Three qubits on a triangle with XX coupling, and two modes with bond and quadrature coupling

With Pauli matrices X, Y, Z and untruncated oscillators a and b, in units of a's quantum,
H = 0.5(X₁X₂ + X₁X₃ + X₂X₃) + a†a + 0.5b†b + 0.4(X₁X₂ − X₂X₃)(a + a†) + [0.6i(Y₁ − Y₂ + Y₃)b† + h.c.].
Bound the ground energy E from below, by sums of squares and by constraints on the ground state's moments.

Bounds are rounded outwards (lower ones down, upper ones up). Gaps and percentages come from the printed numbers.

H is real and commutes with Y₁Y₂Y₃, X₁X₂X₃(−1)^(b†b) and the relabelling (3 → 1, 1 → 3, a → −a). A Ritz state with up to 28 quanta gives E ≤ −6.54119, which is S ≈ 6.04 below the uncoupled level at −0.500. Dropping the squares A†A with A = 0.4(X₁X₂ − X₂X₃) + a and 0.5A†A with A = 1.2i(Y₁ − Y₂ + Y₃) + b leaves −2.48 + 0.5(X₁X₂ + X₂X₃) + 1.44(Y₁Y₂ − Y₁Y₃ + Y₂Y₃) + 0.82X₁X₃, so E ≥ −6.9692, a gap of 0.071 S.

Any other squares A†A may be dropped too, if what remains acts on the qubits alone. Letting A combine a, a†, b, b† and qubit operators of the same symmetry gives −6.5810, closing 91% of that gap. No single further pair of terms, a symmetrized Pauli operator times a lowering and a raising operator, gains much.

Allowing every A that is linear in the oscillators is the same as minimizing ⟨H⟩ over moments of degree 2 with all ⟨A†A⟩ ≥ 0, and gives −6.54153. An eigenstate also has ⟨[H, O]⟩ = 0.
A ground state has ⟨O†[H, O]⟩ ≥ 0 as well, since O cannot lower its energy. The cases that limit the fourth moments are
O = a²: ⟨0.8(X₁X₂a†²a − X₂X₃a†²a) + 2a†²a²⟩ ≤ 0.
O = ab: ⟨0.6i(Y₁a†b†a − Y₂a†b†a + Y₃a†b†a) + 0.4(X₁X₂a†b†b − X₂X₃a†b†b) + 1.5a†b†ab⟩ ≤ 0.
O = b²: ⟨1.2i(Y₁b†²b − Y₂b†²b + Y₃b†²b) + b†²b²⟩ ≤ 0.

With O running over the products whose commutator fits the degree, and ⟨Oᵢ†[H, Oⱼ]⟩ a positive matrix, these constraints leave the bound at −6.54153, a gap of 5.6e-5 S, both at degree 2 (68 moments, 70 ms) and at degree 4 (297 moments, 2 s). The solver's residuals are bounded with the ground state's ‖aᵏψ‖ ≤ 0.8ᵏ and ‖bᵏψ‖ ≤ 3.6ᵏ, which follow from taking those powers for O. Maximizing ⟨H⟩ under all the constraints gives E ≤ −6.5329 with no trial state.

With ⟨H⟩ held below the Ritz bound, the squares and commutators of degree 4, with the limits on fourth moments, enclose these moments of the equal mixture of ground states:
moment | optimum with squares of degree 2 (uncertified) | proved
⟨X₁X₂⟩ | −0.054 | [−0.0539, −0.0537]
⟨X₁X₃⟩ | −0.058 | [−0.0576, −0.0574]
⟨iY₁b⟩ | 3.567 | [3.5669, 3.5673]
⟨iY₂b⟩ | −3.564 | [−3.5637, −3.5633]
⟨X₁X₂a⟩ | −0.025 | [−0.0255, −0.0253]
⟨a²⟩ | 0.020 | [0.0202, 0.0204]
⟨a†a⟩ | 0.002 | [0.0016, 0.0020]
⟨b†b⟩ | 12.835 | [12.834, 12.837]